The vorticity at which a superconducting disc nucleates in a non-uniform field

The linearized Ginzburg–Landau operator H = (−i∇ − A)² acts on the continuum disc r < 1, with ∂ψ/∂r = −2ψ at r = 1. The field is B = 10 + 12r², plus a line of 0.25 flux quanta at the centre, where ψ vanishes, so A_φ = 0.25/r + 5r + 3r³. Which angular factor e^(imφ) has the lowest level E, and what is E?

Bounds are rounded outwards (lower ones down, upper ones up). Gaps come from the printed numbers.

The enclosed flux is Φ = 0.25 + 5r² + 3r⁴ quanta, and sector m has the potential (m − Φ)²/r². Since 0.25 ≤ Φ ≤ 8.25, any m < 0 or m > 9 has a higher potential everywhere than the nearer of those two, and can't be lowest. Put x = r² and write the radial function as r^|m − 0.25| f(x). For f > 0 obeying the boundary conditions, a sector's lowest level lies within the range of Hf/f (Barta). When its numerator and denominator are expanded in x^j(1 − x)^(n − j), with n the larger degree, Hf/f is a weighted mean of the ratios of their coefficients. Numerical solutions suggest separating the sectors at 13.1.

m = 1: Hf = [−8x f″ − 14f′ − (15 − 41x − 60x² − 18x³)f]/2, with f′(1) = −(11/8)f(1).
  f = 156 − 449x + 557x² − 365x³ + 127x⁴ − 19x⁵ + x⁶, f′ = −449 + 1114x − 1095x² + 508x³ − 95x⁴ + 6x⁵,
  Hf/f = (3946 − 11377x + 15446x² − 15124x³ + 12838x⁴ − 6706x⁵ + 256x⁶ + 1187x⁷ − 282x⁸ + 18x⁹)/(312 − 898x + 1114x² − 730x³ + 254x⁴ − 38x⁵ + 2x⁶).
The ratios are 3946/312 ≈ 12.65, 24137/1910 ≈ 12.64, 66486/5162 ≈ 12.88, 105906/8132 ≈ 13.02, 106544/8292 ≈ 12.85, 72040/5724 ≈ 12.59, 34294/2700 ≈ 12.70, 11105/850 ≈ 13.06, 2102/166 ≈ 12.66, 202/16 ≈ 12.63, all below 13.1.

m = 0: Hf = [−8x f″ − 10f′ + (5 + 53x + 60x² + 18x³)f]/2, with f′(1) = −(9/8)f(1).
  f = 108 − 231x + 171x² − 40x³, f′ = −231 + 342x − 120x²,
  Hf/f = (2850 − 1587x − 1788x² − 3053x³ + 3982x⁴ + 678x⁵ − 720x⁶)/(216 − 462x + 342x² − 80x³).
The ratios are 2850/216 ≈ 13.19, 15513/834 ≈ 18.60, 33027/1272 ≈ 25.96, 30925/988 ≈ 31.30, 10975/432 ≈ 25.41, 1496/114 ≈ 13.12, 362/16 ≈ 22.63, all above 13.1.

m = 2: Hf = [−8x f″ − 22f′ − (35 − 29x − 60x² − 18x³)f]/2, with f′(1) = −(15/8)f(1).
  f = 153 − 430x + 524x² − 339x³ + 116x⁴ − 16x⁵, f′ = −430 + 1048x − 1017x² + 464x³ − 80x⁴,
  Hf/f = (4105 − 11953x + 17016x² − 17329x³ + 14129x⁴ − 6984x⁵ + 394x⁶ + 1128x⁷ − 288x⁸)/(306 − 860x + 1048x² − 678x³ + 232x⁴ − 32x⁵).
The ratios are 4105/306 ≈ 13.42, 20887/1588 ≈ 13.15, 48285/3596 ≈ 13.43, 63634/4686 ≈ 13.58, 51719/3882 ≈ 13.32, 28087/2112 ≈ 13.30, 10093/744 ≈ 13.57, 2100/158 ≈ 13.29, 218/16 ≈ 13.63, all above 13.1.

m = 3: Hf = [−8x f″ − 30f′ − (55 − 17x − 60x² − 18x³)f]/2, with f′(1) = −(19/8)f(1).
  f = 158 − 434x + 516x² − 326x³ + 109x⁴ − 15x⁵, f′ = −434 + 1032x − 978x² + 436x³ − 75x⁴,
  Hf/f = (4330 − 12660x + 18710x² − 20038x³ + 16261x⁴ − 7594x⁵ + 417x⁶ + 1062x⁷ − 270x⁸)/(316 − 868x + 1032x² − 652x³ + 218x⁴ − 30x⁵).
The ratios are 4330/316 ≈ 13.70, 21980/1660 ≈ 13.24, 51330/3804 ≈ 13.49, 68842/5008 ≈ 13.75, 56721/4178 ≈ 13.58, 30650/2278 ≈ 13.45, 10851/798 ≈ 13.60, 2248/166 ≈ 13.54, 218/16 ≈ 13.63, all above 13.1.

m = 4: Hf = [−8x f″ − 38f′ − (75 − 5x − 60x² − 18x³)f]/2, with f′(1) = −(23/8)f(1).
  f = 171 − 460x + 528x² − 317x³ + 98x⁴ − 12x⁵, f′ = −460 + 1056x − 951x² + 392x³ − 60x⁴,
  Hf/f = (4655 − 13221x + 19714x² − 22411x³ + 18665x⁴ − 8126x⁵ + 114x⁶ + 1044x⁷ − 216x⁸)/(342 − 920x + 1056x² − 634x³ + 196x⁴ − 24x⁵).
The ratios are 4655/342 ≈ 13.61, 24019/1816 ≈ 13.23, 57507/4192 ≈ 13.72, 78912/5534 ≈ 14.26, 65435/4606 ≈ 14.21, 34649/2492 ≈ 13.90, 12025/860 ≈ 13.98, 2476/174 ≈ 14.23, 218/16 ≈ 13.63, all above 13.1.

m = 5: Hf = [−8x f″ − 46f′ − (95 + 7x − 60x² − 18x³)f]/2, with f′(1) = −(27/8)f(1).
  f = 195 − 515x + 555x² − 286x³ + 59x⁴, f′ = −515 + 1110x − 858x² + 236x³,
  Hf/f = (5165 − 12380x + 15776x² − 20625x³ + 20427x⁴ − 7583x⁵ − 1608x⁶ + 1062x⁷)/(390 − 1030x + 1110x² − 572x³ + 118x⁴).
The ratios are 5165/390 ≈ 13.24, 23775/1700 ≈ 13.99, 49961/3120 ≈ 16.01, 53330/3178 ≈ 16.78, 28862/1980 ≈ 14.58, 10473/762 ≈ 13.74, 2762/166 ≈ 16.64, 234/16 ≈ 14.63, all above 13.1.

m = 6: Hf = [−8x f″ − 54f′ − (115 + 19x − 60x² − 18x³)f]/2, with f′(1) = −(31/8)f(1).
  f = 224 − 594x + 637x² − 325x³ + 66x⁴, f′ = −594 + 1274x − 975x² + 264x³,
  Hf/f = (6316 − 14934x + 19721x² − 26928x³ + 26113x⁴ − 9288x⁵ − 1890x⁶ + 1188x⁷)/(448 − 1188x + 1274x² − 650x³ + 132x⁴).
The ratios are 6316/448 ≈ 14.10, 29278/1948 ≈ 15.03, 62753/3554 ≈ 17.66, 68727/3580 ≈ 19.20, 37991/2192 ≈ 17.33, 13319/824 ≈ 16.16, 3374/174 ≈ 19.39, 298/16 ≈ 18.63, all above 13.1.

m = 7: Hf = [−8x f″ − 62f′ − (135 + 31x − 60x² − 18x³)f]/2, with f′(1) = −(35/8)f(1).
  f = 274 − 746x + 816x² − 423x³ + 87x⁴, f′ = −746 + 1632x − 1269x² + 348x³,
  Hf/f = (9262 − 22024x + 28388x² − 37947x³ + 36900x⁴ − 13389x⁵ − 2394x⁶ + 1566x⁷)/(548 − 1492x + 1632x² − 846x³ + 174x⁴).
The ratios are 9262/548 ≈ 16.90, 42810/2344 ≈ 18.26, 90746/4188 ≈ 21.67, 97803/4114 ≈ 23.77, 52682/2450 ≈ 21.50, 17651/894 ≈ 19.74, 4370/182 ≈ 24.01, 362/16 ≈ 22.63, all above 13.1.

m = 8: Hf = [−8x f″ − 70f′ − (155 + 43x − 60x² − 18x³)f]/2, with f′(1) = −(39/8)f(1).
  f = 294 − 776x + 809x² − 395x³ + 76x⁴, f′ = −776 + 1618x − 1185x² + 304x³,
  Hf/f = (8750 − 18566x + 27523x² − 43406x³ + 39777x⁴ − 12406x⁵ − 2550x⁶ + 1368x⁷)/(588 − 1552x + 1618x² − 790x³ + 152x⁴).
The ratios are 8750/588 ≈ 14.88, 42684/2564 ≈ 16.65, 99877/4654 ≈ 21.46, 121969/4600 ≈ 26.52, 76313/2712 ≈ 28.14, 26979/964 ≈ 27.99, 5814/190 ≈ 30.60, 490/16 ≈ 30.63, all above 13.1.

m = 9: Hf = [−8x f″ − 78f′ − (175 + 55x − 60x² − 18x³)f]/2, with f′(1) = −(43/8)f(1).
  f = 359 − 976x + 1045x² − 523x³ + 103x⁴, f′ = −976 + 2090x − 1569x² + 412x³,
  Hf/f = (13303 − 28685x + 39831x² − 60072x³ + 55872x⁴ − 18235x⁵ − 3234x⁶ + 1854x⁷)/(718 − 1952x + 2090x² − 1046x³ + 206x⁴).
The ratios are 13303/718 ≈ 18.53, 64436/3074 ≈ 20.96, 147084/5456 ≈ 26.96, 174413/5254 ≈ 33.20, 105799/3012 ≈ 35.13, 36347/1040 ≈ 34.95, 7790/198 ≈ 39.34, 634/16 ≈ 39.63, all above 13.1.

So the ground state has m = 1. Polynomials fitted to flatten Hf/f about the numerical energies, checked exactly, for it and for m = 2, which lies about 0.628 higher:
degree | E ≥ | E ≤ | m = 2 level ≥ | ≤ | E's gap/splitting | seconds
3 | 8.3 | 16.7 | 7.4 | 16.4 | 13 | 0.01
4 | 12.17 | 13.15 | 12.8 | 13.9 | 1.6 | 0.02
6 | 12.733 | 12.774 | 13.360 | 13.398 | 0.065 | 0.02
8 | 12.75149 | 12.75178 | 13.37933 | 13.37947 | 4.6e-4 | 0.03
11 | 12.75163033 | 12.75163111 | 13.37939694 | 13.37939708 | 1.2e-6 | 0.04

The candidate sectors' lowest levels are about 17.722 (m = 0), 12.7516 (m = 1), 13.3794 (m = 2), 13.543 (m = 3), 13.933 (m = 4), 15.202 (m = 5), 17.788 (m = 6), 21.954 (m = 7), 27.860 (m = 8) and 35.604 (m = 9).

The lowest sector as B is scaled, with the flux line fixed:
factor | m | lower | upper
0.3 | 1 | 5.2007 | 5.2008
0.55 | 1 | 7.1583 | 7.1584
0.85 | 1 | 10.8774 | 10.8775
1 | 1 | 12.7516 | 12.7517
1.1 | 1 | 13.9455 | 13.9456